Two qubits with Heisenberg exchange, and one mode with longitudinal coupling

With Pauli matrices X, Y, Z and an untruncated oscillator a, in units of a's quantum,
H = 0.5(X₁X₂ + Y₁Y₂ + Z₁Z₂) + a†a + Z₁(a + a†).
Bound the ground energy E from below, by sums of squares and by constraints on the ground state's moments.

Bounds are rounded outwards (lower ones down, upper ones up). Gaps and percentages come from the printed numbers, unless stated otherwise.

H is real and commutes with Z₁Z₂ and X₁X₂(−1)^(a†a). A Ritz state with up to 10 quanta gives E ≤ −1.936545, which is S ≈ 0.437 below the uncoupled level at −1.500. Dropping the square A†A with A = Z₁ + a leaves −1 + 0.5(X₁X₂ + Y₁Y₂ + Z₁Z₂), so E ≥ −2.5000, a gap of 1.3 S.

Any other squares A†A may be dropped too, if what remains acts on the qubits alone. Letting A combine a, a† and qubit operators of the same symmetry gives −2.0287, closing 84% of that gap. Further terms in A, the best pair first, with the runners-up in brackets:
X₁X₂a and X₁X₂a†: −1.9582, 96% closed (in their place, the pair with Y₁Y₂a would reach about −1.9582 and that with Z₁Z₂a −2.0287).

Pruned and rounded, such a certificate is H = R + Σ Qᵢⱼvᵢ†vⱼ, with Q positive semidefinite and given by its lower triangle:
v = (Z₁, iY₁X₂, a, a†, X₁X₂a, X₁X₂a†),
Q = [0.69; 0.55, 0.69; 0.38, 0.12, 0.45; 0.12, 0.12, 0, 0.05; −0.12, −0.38, 0.05, 0, 0.45; −0.12, −0.12, 0, −0.05, 0, 0.05].
Expanding reproduces H's terms with oscillators, here up to adjoints:
Z₁a: 0.38 + 0.12 + 0.38 + 0.12 = 1
a†a: 0.45 + 0.05 + 0.45 + 0.05 = 1
iY₁X₂a: −0.12 + 0.12 − 0.12 + 0.12 = 0
X₁X₂a†a: 2·0.05 − 2·0.05 = 0
What remains is R = −1.48 − 0.5(X₁X₂ − Y₁Y₂ − Z₁Z₂), whose lowest eigenvalue gives E ≥ −1.98. This short version closes 92% of the first gap.

Allowing every A that is linear in the oscillator is the same as minimizing ⟨H⟩ over moments of degree 2 with all ⟨A†A⟩ ≥ 0, and gives −1.9582. An eigenstate also has ⟨[H, O]⟩ = 0, which that optimum violates. Of the most violated cases, these four gain most, with shares from unrounded bounds:
[H, Z₂a] = −Z₁Z₂ − Z₂a − i(X₁Y₂a − Y₁X₂a) has the mean −0.080. Imposed alone, it closes 19% of what is left.
[H, Z₁a] = −1 − Z₁a + i(X₁Y₂a − Y₁X₂a) has the mean 0.080. Imposed alone, it closes 19% of what is left.
[H, iX₁Y₂a] = −Y₁Y₂ + Z₁a − Z₂a − iX₁Y₂a − 2(Y₁Y₂a² + Y₁Y₂a†a) has the mean 0.080. Imposed alone, it closes 1.6% of what is left.
[H, iY₁X₂a] = X₁X₂ − Z₁a + Z₂a − iY₁X₂a + 2(X₁X₂a² + X₁X₂a†a) has the mean −0.080. Imposed alone, it closes 1.6% of what is left.
A ground state has ⟨O†[H, O]⟩ ≥ 0 as well, since O cannot lower its energy. One case limits the fourth moment:
O = a²: ⟨2Z₁a†²a + 2a†²a²⟩ ≤ 0.

In the table O runs over the products whose commutator fits the degree, and ⟨Oᵢ†[H, Oⱼ]⟩ is a positive matrix.
constraints | moments | lower bound | gap/S | time
degree 2: squares | 15 | −1.9582 | 0.050 | 10 ms
and [H, O] | 15 | −1.9450 | 0.019 | 10 ms
and O†[H, O] | 15 | −1.9450 | 0.019 | 40 ms
degree 4: squares alone | 35 | −1.9582 | 0.050 | 30 ms
and O†[H, O] for O = a² | 35 | −1.9376 | 0.0024 | 20 ms
and [H, O] | 35 | −1.93702 | 0.0011 | 30 ms
and O†[H, O] | 35 | −1.936617* | 1.6e-4 | 80 ms
*Proved, but the solver was too inaccurate to tell whether these constraints give more.
Squares of degree 4 alone gain nothing, as their quartic terms cannot cancel. The solver's residuals are bounded with the ground state's ‖aᵏψ‖ ≤ 1, which follows from taking those powers for O. Maximizing ⟨H⟩ under the last row's constraints gives E ≤ −1.936513 with no trial state.

With ⟨H⟩ held below the Ritz bound, the sixth row encloses these moments of the equal mixture of ground states:
moment | first row's optimum (uncertified) | proved
⟨X₁X₂⟩ | −0.661 | [−0.688, −0.685]
⟨Y₁Y₂⟩ | −0.661 | [−0.688, −0.685]
⟨Z₁Z₂⟩ | −1.000 | [−1.0000, −0.9993]
⟨Z₁a⟩ | −0.639 | [−0.573, −0.570]
⟨a²⟩ | 0.639 | [0.570, 0.573]
⟨a†a⟩ | 0.481 | [0.391, 0.395]